A local average in the three-level solid-on-solid model on the diamond lattice

The infinite diamond lattice has sites A and B in each cell (x,y,z). The bonds are A–B, A–B(−1,0,0), A–B(0,−1,0), A–B(0,0,−1) and their translates, where a bare letter means cell 0. Each site has a height h = 0 to 2, with steps gᵢⱼ = |hᵢ − hⱼ|, and eᵢ is 1 at either wall (h = 0 or 2) and 0 between them. The Boltzmann weight has a factor (2/3)^gᵢⱼ for each bond and (3/4)^eᵢ for each site. Bound ⟨eᵢ⟩ on site A, averaged over the lattice's symmetries, in any periodic Gibbs state.

Bounds are rounded outwards (lower ones down, upper ones up), and the gaps between them come from the printed numbers.

Averaging over lattice symmetries and reflecting the heights keeps a state Gibbs. In a Gibbs state any finite set of free sites has Boltzmann probabilities given its boundary (the Dobrushin–Lanford–Ruelle equations), but the boundary's distribution is unknown. So any quantity's average lies between its least and greatest conditional mean, and terms that average to zero by symmetry may be added to it first. The tables give these conditional means, with one boundary state for each distinct row of means, and in each ⟨X⟩ is the wanted average.

Let site 0 = A be free, with the boundary 1 = B, 2 = B(−1,0,0), 3 = B(0,−1,0), 4 = B(0,0,−1). Take X = e₀ and Y = (e₁ + e₂ + e₃ + e₄)/4. By symmetry ⟨X⟩ = ⟨Y⟩.
boundary | odds 0:1:2 | X | Y | X + (9/17)(X − Y) | X + (29/22)(X − Y)
0000 | 6561:1728:256 | 0.797776 | 1 | 0.691 | 0.53121
0001 | 729:432:64 | 0.6473 | 3/4 | 0.593 | 0.512
0002 | 81:48:16 | 97/145 | 1 | 0.494 | 0.233
0011 | 81:108:16 | 97/205 | 1/2 | 0.459 | 0.438
0012 | 9:12:4 | 13/25 | 3/4 | 0.398 | 0.217
0022 | 3:4:3 | 3/5 | 1 | 0.388 | 0.073
0111 | 9:27:4 | 13/40 | 1/4 | 0.365 | 0.424
0112 | 1:3:1 | 2/5 | 1/2 | 59/170 | 0.268
1111 | 4:27:4 | 8/35 | 0 | 0.350 | 0.530
X + (9/17)(X − Y) is least at 0112, so ⟨X⟩ ≥ 59/170. X + (29/22)(X − Y) is greatest at 0000, so ⟨X⟩ ≤ 0.5313.

Let sites 0 = B(−1,0,0) and 1 = A be free, with the boundary 2 = A(−1,0,0), 3 = A(−1,1,0), 4 = A(−1,0,1), 5 = B, 6 = B(0,−1,0), 7 = B(0,0,−1). Take X = (e₀ + e₁)/2, Y = (e₂ + e₃ + e₄ + e₅ + e₆ + e₇)/6, V = (g₀₅ + g₀₆ + g₀₇ + g₁₂ + g₁₃ + g₁₄)/6 and W = (g₂₃ + g₂₄ + g₃₄ + g₅₆ + g₅₇ + g₆₇)/6. By symmetry ⟨X⟩ = ⟨Y⟩ and ⟨V⟩ = ⟨W⟩.
boundary | X | Y | V | W | X + (8/15)(X − Y) − (1/13)(V − W) | X + (6/5)(X − Y) − (6/17)(V − W)
000000 | 0.756 | 1 | 0.321 | 0 | 0.601 | 0.350
000001 | 0.6615 | 5/6 | 0.5081 | 1/3 | 0.556 | 0.394
000002 | 0.6743 | 1 | 0.7168 | 2/3 | 0.497 | 0.266
000011 | 0.562 | 2/3 | 0.678 | 1/3 | 0.480 | 0.315
000012 | 0.590 | 5/6 | 0.891 | 2/3 | 0.443 | 0.219
000022 | 0.6356 | 1 | 1.1388 | 2/3 | 0.405 | 0.032
000111 | 0.4855 | 1/2 | 0.8031 | 0 | 0.416 | 0.185
000112 | 0.5282 | 2/3 | 1.0143 | 1/3 | 0.402 | 0.122
000122 | 0.594 | 5/6 | 1.254 | 1/3 | 0.396 | −0.018
000222 | 0.6728 | 1 | 1.5037 | 0 | 0.383 | −0.251
001001 | 0.5620 | 2/3 | 0.5743 | 2/3 | 0.513 | 0.4690
001002 | 0.578 | 5/6 | 0.765 | 1 | 0.460 | 0.355
001011 | 379/817 | 1/2 | 0.6134 | 2/3 | 0.449 | 0.439
001012 | 65/131 | 2/3 | 0.808 | 1 | 0.420 | 0.359
001022 | 313/571 | 5/6 | 1.029 | 1 | 0.394 | 0.196
001111 | 0.392 | 1/3 | 0.619 | 1/3 | 0.401 | 0.362
001112 | 0.4391 | 1/2 | 0.8150 | 2/3 | 0.395 | 0.314
001122 | 0.511 | 2/3 | 1.033 | 2/3 | 0.400 | 0.195
002002 | 119/199 | 1 | 542/597 | 4/3 | 0.416 | 0.266
002011 | 145/299 | 2/3 | 704/897 | 1 | 0.405 | 0.343
002012 | 59/113 | 5/6 | 625/678 | 4/3 | 0.388 | 0.294
002022 | 83/143 | 1 | 454/429 | 4/3 | 0.378 | 0.174
002111 | 157/376 | 1/2 | 871/1128 | 2/3 | 2233/6110 | 0.281
002112 | 205/436 | 2/3 | 0.903 | 1 | 0.373 | 0.269
011011 | 19/51 | 1/3 | 242/459 | 2/3 | 0.404 | 0.4688
011012 | 71/173 | 1/2 | 0.706 | 1 | 0.385 | 0.407
011111 | 181/586 | 1/6 | 377/879 | 1/3 | 0.377 | 0.446
011112 | 61/169 | 1/3 | 311/507 | 2/3 | 0.380 | 0.413
012012 | 5/11 | 2/3 | 9/11 | 4/3 | 0.381 | 0.382
012111 | 13/37 | 1/3 | 22/37 | 2/3 | 0.367 | 0.398
111111 | 64/253 | 0 | 64/253 | 0 | 0.368 | 0.467
X + (8/15)(X − Y) − (1/13)(V − W) is least at 002111, so ⟨X⟩ ≥ 2233/6110. X + (6/5)(X − Y) − (6/17)(V − W) is greatest at 001001, so ⟨X⟩ ≤ 0.4690.

Using every such identity gives a linear program for the boundary states' probabilities. Each row below adds one set of free sites, which replaces any that it contains. Gaps are relative to |⟨eᵢ⟩ − 2/3|, the distance from random states, which is 0.266 at the last row's midpoint.
region added | unknowns | ⟨eᵢ⟩ ≥ | ⟨eᵢ⟩ ≤ | gap | time
each single site | 9 | 0.347 | 0.531 | 69% | 0.01 s
B(−1,0,0), A | 52 | 0.376 | 0.441 | 24% | 0.02 s
B(0,−1,0), A(1,−1,0), A | 908 | 0.386 | 0.415 | 11% | 2 s

In row 2, the range is [0.252, 0.757] from one region and its own symmetries alone, [0.359, 0.510] with identities between single sites and [0.375, 0.441] with those between pairs. With the weight (2/3)^(gᵢⱼ) changed to w^(gᵢⱼ), row 2 gives [0.025, 0.967] at w = 1/3, [0.154, 0.424] at w = 1/2, [0.498, 0.510] at w = 4/5 and [0.544, 0.547] at w = 7/8.